Sums of squares for a spin-½ chain with XYY, YYZ and ZX terms

Each site n ∈ ℤ has a spin ½, with Pauli matrices Xₙ, Yₙ, Zₙ, and

H = Σₙ [XₙYₙ₊₁Yₙ₊₂ + YₙYₙ₊₁Zₙ₊₂ + 2 ZₙXₙ₊₁].

Bound the ground-state energy per site, e, by writing H as a constant plus squares.

Bounds are rounded outwards (lower ones down, upper ones up), but values after ≈ are rounded to the nearest. Gaps come from the printed numbers.

Term by term, e ≥ −4. Anticommuting terms do better, with a term shared among its translates where that helps: (Z₁X₂ + Z₂X₃)² = 2, ((1/3)Y₁Y₂Z₃ + (1/3)Y₂Y₃Z₄ + (1/3)Y₃Y₄Z₅)² = 1/3 and ((1/3)X₁Y₂Y₃ + (1/3)X₂Y₃Y₄ + (1/3)X₃Y₄Y₅)² = 1/3, so e ≥ −√2 − √(1/3) − √(1/3) ≥ −2.569.

A square A†A has a nonnegative mean, and a Pauli string's lies in [−1, 1]. Write ≃ for equality once summed over translates.
A = 10 + 6Z₂X₃ + 3Z₃X₄ + 2iX₁Y₃ + 2Y₁Y₂Z₃ + Y₂Y₃Z₄ + 4Y₃Y₄Z₅ has A†A = 170 + 120Z₂X₃ + 60Z₃X₄ − 24X₁Z₂Z₃ − 24Y₁X₂Y₃ + 40Y₁Y₂Z₃ + 12X₂Z₃Z₄ − 6Y₂X₃Y₄ + 20Y₂Y₃Z₄ + 24X₃Z₄Z₅ + 80Y₃Y₄Z₅ + 12Y₁Y₂X₄ + 12X₁X₃X₄ ≃ 170 + 180Z₁X₂ + 12X₁Z₂Z₃ − 30Y₁X₂Y₃ + 140Y₁Y₂Z₃ + 12Y₁Y₂X₄ + 12X₁X₃X₄.
B = 2 + 2Z₃X₄ + 2Z₄X₅ − iX₁Y₃ − Y₂Y₃Z₄ − Y₃Y₄Z₅ has B†B = 15 + 8Z₃X₄ + 8Z₄X₅ + 4Y₂X₃Y₄ − 4Y₂Y₃Z₄ − 4X₃Z₄Z₅ + 4Y₃X₄Y₅ − 4Y₃Y₄Z₅ − 4X₁X₃X₄ − 4Y₂Y₃X₅ ≃ 15 + 16Z₁X₂ − 4X₁Z₂Z₃ + 8Y₁X₂Y₃ − 8Y₁Y₂Z₃ − 4Y₁Y₂X₄ − 4X₁X₃X₄.
C = 2 + X₁Y₂Y₃ + X₂Y₃Y₄ + X₃Y₄Y₅ has C†C = 7 + 4X₁Y₂Y₃ + 4X₂Y₃Y₄ + 4X₃Y₄Y₅ ≃ 7 + 12X₁Y₂Y₃.
The summand of H is then ≃ (1/116) A†A + (3/116) B†B + (1/12) C†C − 212/87 + (1/29) Z₁X₂ + (3/58) Y₁X₂Y₃, so e ≥ −212/87 − 1/29 − 3/58 = −439/174 ≈ −2.5230.

Matrix-product states of bond dimension χ give e ≤ −1.848 (χ = 2), −1.993 (χ = 4), −2.009 (χ = 8), −2.012 (χ = 16) and −2.013 (χ = 32). From its unrounded means, the best has ⟨A†A⟩ = 20.5, ⟨B†B⟩ = 4.27 and ⟨C†C⟩ = 2.03. With their weights these contribute 0.177 + 0.110 + 0.169 = 0.456 to its excess of about 0.510 over −439/174, and the leftover strings the rest. The best product state found has −1.056, which puts the correlation energy at about 0.957. Gaps to −2.013 below are fractions of that.

A semidefinite program finds the best squares built from all strings, of limited length, in a window of sites, with leftover terms of H bounded by their size:

most factors | most sites spanned | window | strings | e ≥ | gap | time
1 | 1 | 4 | 13 | −4 | 208% | 0.02 s
1 | 1 | 12 | 37 | −4 | 208% | 0.03 s
2 | 2 | 4 | 40 | −2.532 | 54% | 0.04 s
2 | 2 | 10 | 112 | −2.434 | 44% | 0.4 s
2 | 3 | 6 | 100 | −2.292 | 29% | 0.3 s
3 | 3 | 4 | 112 | −2.409 | 41% | 0.2 s
3 | 3 | 6 | 208 | −2.157 | 15% | 3 s
2 | 3 | 10 | 184 | −2.259 | 26% | 3 s

So −2.157 ≤ e ≤ −2.013. The lower bound comes from the row (3, 3, 6), by a separate certificate that is not printed. The row (2, 3, 6) falls from −2.292 to −2.332 when the squares may not use Yₙ anywhere, −2.320 without YₙZₙ₊₁, −2.320 without XₙYₙ₊₁, −2.309 without XₙZₙ₊₁, −2.306 without Zₙ, −2.305 without XₙXₙ₊₁, −2.305 without ZₙZₙ₊₁ and −2.300 without YₙYₙ₊₁. Other strings, which it uses no more than these, were not tested.

uncertified mean | best row's optimum | trial state
XₙYₙ₊₁Yₙ₊₂ | −0.475 | −0.414
YₙYₙ₊₁Zₙ₊₂ | −0.475 | −0.414
ZₙXₙ₊₁ | −0.604 | −0.592
XₙZₙ₊₁Zₙ₊₂ | 0.368 | 0.328
YₙXₙ₊₁Yₙ₊₂ | −0.274 | −0.239
YₙYₙ₊₁Xₙ₊₃ | 0.298 | 0.245
XₙXₙ₊₂Xₙ₊₃ | 0.129 | 0.091